Frustrating spins 3/2 and 5/2 on a centred tetrahedron

Sites 1, 2, 3, 4 have spin s = 5/2; site 5 has spin s = 3/2. H = Σ J Sᵢ·Sⱼ over 10 bonds:
J = 2 on 1–3, 2–3, 3–4
J = 1 on 3–5
J = x on 1–2, 1–4, 1–5, 2–4, 2–5, 4–5
As x rises from 0, bound the first point x* at which the ground state's total spin changes.

Bounds are rounded outwards (lower ones down, upper ones up), and the intercepts and slopes of the states' lines are rounded up. Percentages come from the printed bounds.

Write H = A + xB. For x ≤ 0, Lieb–Mattis applies to the sublattices {1,2,4,5} and {3}, of spins 3×5/2 + 3/2 = 9 and 5/2, so S = 13/2. Let E be the lowest energy with S = 13/2, and F that of the other 11 sectors. Certified diagonalization (<0.1 s) gives, at x = 0:
S | multiplets | energy ≥ | slope ⟨B⟩ ≤
5/2 | 84 | −33.751 | 0.001
7/2 | 90 | −38.751 | 6.001
9/2 | 84 | −40.955 | 12.865
11/2 | 70 | −43.390 | 20.847
13/2 | 52 | −46.001 | 29.901
15/2 | 34 | −32.373 | 29.836
17/2 | 20 | −16.850 | 29.812
19/2 | 10 | 0.587 | 29.832
The 4 sectors left out have energy ≥ −28.751.

Split B into solvable pieces, with S(…) summing spins:
  0.5 S(1,2,4,5)² ≥ 0
Subtract the squares' s(s+1) terms, 1.5×8.75 + 0.5×3.75 = 15. So B ≥ −15. By Weyl, F ≥ −43.39 − 15x while E's state at x = 0 gives E ≤ −46 + 29.901x, so x* ≥ 2.61/44.901 ≥ 0.0581.

E and F are concave, so they lie above their chords and below their states' lines ⟨A⟩ + x⟨B⟩. The spin holds while one of E's lines is under F's chords, and has changed once one of F's lines is under E's chords. A coarse scan first finds the spin changed at x = 0.5, so start there.
x = 0.5: E ≥ −31.072 with line −45.969 + 29.797x, and F ≥ −35.751 (S = 7/2) with line −38.749 + 6.001x.
  −46 + 29.901x minus F's chord is −2.61 at 0 and 4.7015 at 0.5, so x* ≥ 0.5×2.61/7.3115 ≥ 0.17.
  S = 11/2's line from x = 0, −43.389 + 20.847x, minus E's chord is 2.612 at 0 and −1.8935 at 0.5, so x* ≤ 0.5×2.612/4.5055 ≤ 0.29.
x = 0.25: E ≥ −38.53 with line −45.995 + 29.862x, and F ≥ −38.185 (S = 11/2) with line −43.381 + 20.79x.
  [0, 0.25] is safe: at worst, at 0.25, −38.529 < −38.185.
  −45.995 + 29.862x minus F's chord is −0.3445 at 0.25 and 4.687 at 0.5, so x* ≥ 0.25 + 0.25×0.3445/5.0315 ≥ 0.267.
  −43.381 + 20.79x minus E's chord is 0.3465 at 0.25 and −1.914 at 0.5, so x* ≤ 0.25 + 0.25×0.3465/2.2605 ≤ 0.289.
x = 0.3: E ≥ −37.0369 with line −45.9922 + 29.8517x, and F ≥ −37.1451 (S = 11/2) with line −43.3774 + 20.7748x.
  −45.9922 + 29.8517x minus F's chord is −0.344275 at 0.25 and 0.10841 at 0.3, so x* ≥ 0.25 + 0.05×0.344275/0.452685 ≥ 0.2880.
  −43.3774 + 20.7748x minus E's chord is 0.3463 at 0.25 and −0.10806 at 0.3, so x* ≤ 0.25 + 0.05×0.3463/0.45436 ≤ 0.2882.

So 0.2880 ≤ x* ≤ 0.2882. The width is 0.069% of the lower end, and Weyl's bound reached 20% of that end. To first order in x, S = 11/2 would cross at (−43.39 + 46.001)/(29.901 − 20.847) ≈ 0.288. Classical spins start to cant near 0.303. Further diagonalization finds a ground state with S = 11/2 at x = 0.289; S = 7/2 at x = 0.5; S = 3/2 or 5/2 (tied to rounding) at x = 1; S = 1/2 at x = 1.5, 2 and 3; S = 3/2 at x = 5; S = 5/2 at x = 10.